28 particles with the Riesz repulsion 1/r⁶ in a periodic 2D cell

28 identical classical particles lie in a periodic cell of area 28, which is a square. They and their images interact by v(r) = 1/r⁶. Enclose e₀, the least value of the energy per particle e.

Bounds, including those on the frustration, are rounded outwards (lower ones down, upper ones up). Gaps come from the printed bounds.

The edges are 5.292, 5.292, and the wave exp(2πik·x) with indices (n₁ n₂) has k² = q/28, where q = n₁² + n₂². Take Ewald's split v = s + w with s = ∫ exp(−τr²) τ² dτ/Γ(3) over τ > π, and let a hat denote the Fourier transform. Then e = b + ½ Σ s(r) + ½ Σ m ŵ(k). The first sum is over a particle's partners and images, averaged over particles, and the second over k ≠ 0, with m = |Σ exp(2πik·x)|²/784. The constant is b = [ŵ(0) − w(0)]/2 = 1.2919. Both sums are nonnegative, so e₀ ≥ 1.291.

A Bravais lattice fits if its reciprocal basis has integer indices with determinant ±28. The best found are:
basis | q | first three r (partners) | ½ Σ s | ½ Σ m ŵ | e, at most
(5 2) (4 −4) | 29, 32 | 1.018 (2), 1.069 (2), 1.15 (2) | 0.6300 | 0.2075 | 2.130
(1 5) (5 −3) | 26, 34 | 0.964 (2), 1.102 (2), 1.195 (2) | 0.761 | 0.231 | 2.284
(3 −4) (4 4) | 25, 32 | 0.945 (2), 1.069 (2), 1.323 (2) | 0.880 | 0.253 | 2.425
(2 −4) (5 4) | 20, 41 | 0.845 (2), 1.21 (2), 1.323 (2) | 1.746 | 0.375 | 3.42
None of 304 numerical descents beats the first.

Following Delsarte and Yudin, move a function g(x) = Σ g_k cos(2πk·x)/28 from the first sum to the second. Both stay nonnegative if g lies below s summed over images and g_k ≥ −ŵ(k), and the bound rises by [g₀ − g(0)]/2. Linear programs find g, and Taylor bounds on boxes prove the inequality. Gaps are relative to the 0.838 between b and the upper bound. Unused waves have g_k = 0, so their ½ Σ m ŵ is dropped, which is listed for the best trial on the same scale. The relaxed (dual) optimum can give an unused wave an impossible m ≤ −0.002, and the first with k² < 5.5 is named.
q up to | waves | lower bound | gap | dropped | violated | seconds
9 | 28 | 1.374 | 90% | 25% | m(3 1) = −0.38 | 0.2
18 | 60 | 1.747 | 46% | 25% | m(4 2) = −0.28 | 0.2
29 | 96 | 1.885 | 29% | 13% | m(6 2) = −0.23 | 0.3
61 | 192 | 2.077 | 6.3% | under 0.1% | m(7 4) = −0.17 | 0.3
90 | 292 | 2.092 | 4.5% | under 0.1% | m(9 4) = −0.0056 | 0.8
137 | 436 | 2.093 | 4.4% | under 0.1% | m(9 8) = −0.059 | 0.7
So 2.093 ≤ e₀ ≤ 2.130.

Some waves of the best certificate, with m averaged over those related by symmetry (uncertified; 0 means zero within the solvers' tolerance):
indices | number | q | k | ŵ | ŵ + g_k | m, relaxed | m, trial
(1 0) | 4 | 1 | 0.189 | 6.32 | 10.1 | 0 | 0
(1 1) | 4 | 2 | 0.267 | 5.24 | 8.53 | 0 | 0
(2 0) | 4 | 4 | 0.378 | 3.71 | 6.19 | 0 | 0
(3 1) | 8 | 10 | 0.598 | 1.44 | 2.25 | 0 | 0
(3 2) | 8 | 13 | 0.681 | 0.928 | 1.25 | 0 | 0
(4 0) | 4 | 16 | 0.756 | 0.604 | 0.696 | 0 | 0
(4 1) | 8 | 17 | 0.779 | 0.524 | 0.556 | 0 | 0
(3 3) | 4 | 18 | 0.802 | 0.456 | 0.395 | 0 | 0
(4 2) | 8 | 20 | 0.845 | 0.345 | 0.233 | 0 | 0
(4 3) | 8 | 25 | 0.945 | 0.175 | 0.024 | 0 | 0
(5 0) | 4 | 25 | 0.945 | 0.175 | 0.0035 | 0 | 0
(5 1) | 8 | 26 | 0.964 | 0.153 | 0 | 0.0015 | 0
(5 2) | 8 | 29 | 1.018 | 0.102 | 0 | 0.23 | 0.25
(4 4) | 4 | 32 | 1.069 | 0.0690 | 0 | 0.29 | 0.50
(5 3) | 8 | 34 | 1.102 | 0.0531 | 0 | 0.15 | 0
(6 0) | 4 | 36 | 1.134 | 0.0409 | 0 | 0.22 | 0
(6 1) | 8 | 37 | 1.150 | 0.0359 | 0 | 0.13 | 0.25
(6 2) | 8 | 40 | 1.195 | 0.0244 | 0.026 | 0 | 0
(5 4) | 8 | 41 | 1.210 | 0.0215 | 0.0083 | 0 | 0
(6 3) | 8 | 45 | 1.268 | 0.0129 | 0.043 | 0 | 0
(9 2) | 8 | 85 | 1.742 | 9.07×10⁻⁵ | 0.0019 | 0 | 0.25
Over all waves, and from unrounded values, the trial's ½ Σ (ŵ + g_k) m is 7% of the gap, with 5% from (9 2), and its pairs' s − g is the rest.

The infinite triangular crystal has e = 2.0706. This cell provably frustrates it, by between 0.022 and 0.060 per particle.